A Delsarte–Yudin test of the axes through the vectors with 3 nonzero entries ±1 in 5 dimensions as a ground state of exp(−2r)/r on ℝP⁴

N = 40 undirected axes in ℝ⁵ act as classical particles. Two at an angle θ have the distance r = sin θ. The energy E sums exp(−2r)/r over all 780 pairs, and E₀ is its minimum. The candidate is the axes through the vectors in ℝ⁵ with 3 entries ±1 and any others 0, normalized.

Bounds are rounded outwards (lower ones down, upper ones up). Unlike other decimals, differences from a bound (also as percentages) use its printed value.

A vector that shares j nonzero positions with a given one, i of them with the opposite sign, can be chosen in C(3, j) C(j, i) C(2, 3 − j) 2^(3 − j) ways, and the inner product is (j − 2i)/3. Opposite points share an axis, so the counts at ± each inner product are added and halved.

Write exp(−2r)/r as f(t), with t = cos²θ. The zonal polynomials of ℝP⁴ are P₁ = (5t − 1)/4, P₂ = (21t² − 14t + 1)/8, P₃ = (429t³ − 495t² + 135t − 5)/64, P₄ = (2431t⁴ − 4004t³ + 2002t² − 308t + 7)/128, … Decimals are calculated from unrounded values, and then rounded.
t | partners n | f | P₁ | P₂ | P₃ | P₄
0 | 12 | 0.135335 | −1/4 | 1/8 | −5/64 | 7/128
1/9 | 15 | 0.16094 | −1/9 | −1/27 | 17/243 | −391/6561
4/9 | 12 | 0.302154 | 11/36 | −29/216 | −1243/15552 | 58423/839808
So E/N = ½ Σ n f = 3.83198. The candidate's structure factors S_k = 1 + Σ n P_k are S₁ = 0, S₂ = 1/3, S₃ = 11/72, S₄ = 18629/11664, so it's a 1-design. Any configuration's S_k are sums of squares, and for h = Σ c_k P_k,
2E/N = 40c₀ − h(1) + Σ n (f − h) + Σ_(k≥1) c_k S_k.
A bound needs h ≤ f and c₁, c₂, … ≥ 0.

Interpolating f at its own 0, 1/9, 1/9, 4/9, 4/9 gives Newton coefficients 0.135335, 0.230438, 0.277132, 0.472739, 0.784449, and h = 0.219171 + 0.485737 P₁ + 0.398505 P₂ + 0.185258 P₃ + 0.0413038 P₄. It proves E₀/N ≥ 3.7184, and misses the candidate by (c₂S₂ + c₃S₃ + c₄S₄)/2 ≈ 0.114.

In an ideal 3-design, the 39 partners would have Σt = 7, Σt² = 17/7, Σt³ = 19/21. Gauss quadrature puts them at the roots of 105t² − 42t + 1, that is at 0.0254, 0.3746, with weights 21.79, 17.21. Let h touch f nearby. The divided differences of f at 1/20, 1/20, 3/8, 3/8 are
order 0: 0.146064, 0.146064, 0.260244, 0.260244
order 1: 0.226734, 0.351323, 0.53738
order 2: 0.38335, 0.572484
order 3: 0.581948
Newton's products expand as
t − 1/20 = 3/20 + (4/5) P₁
(t − 1/20)² = 191/2800 + (34/75) P₁ + (8/21) P₂
(t − 1/20)²(t − 3/8) = 4693/336000 + (587/4125) P₁ + (353/1365) P₂ + (64/429) P₃
So h = 0.214352 + 0.437986 P₁ + 0.296535 P₂ + 0.0868174 P₃. The slack f − h = (t − 1/20)²(t − 3/8)² f⁽⁴⁾(ξ)/24 is nonnegative, like every derivative of f. Hence E₀/N ≥ (40c₀ − h(1))/2 ≈ (40 × 0.214352 − 1.03569)/2, and
3.7691 ≤ E₀/N ≤ 3.8320.

These bounds differ by 0.0629, which is 9.3% of the 0.680 saved over random positions. Of the slack, 1.9% comes from t = 0, 1.9% from t = 1/9, 6.9% from t = 4/9, 78.7% from S₂ and 10.6% from S₃. The candidate is not a ground state: numerical descent reaches a verified E/N ≤ 3.7744, which is below the candidate's E/N by 0.0576, or 92% of the gap. So 3.7691 ≤ E₀/N ≤ 3.7744.

Lower degrees give 3.51 (degree 1, contacts at 0.179) and 3.753 (degree 2, contacts at 0, 0.347).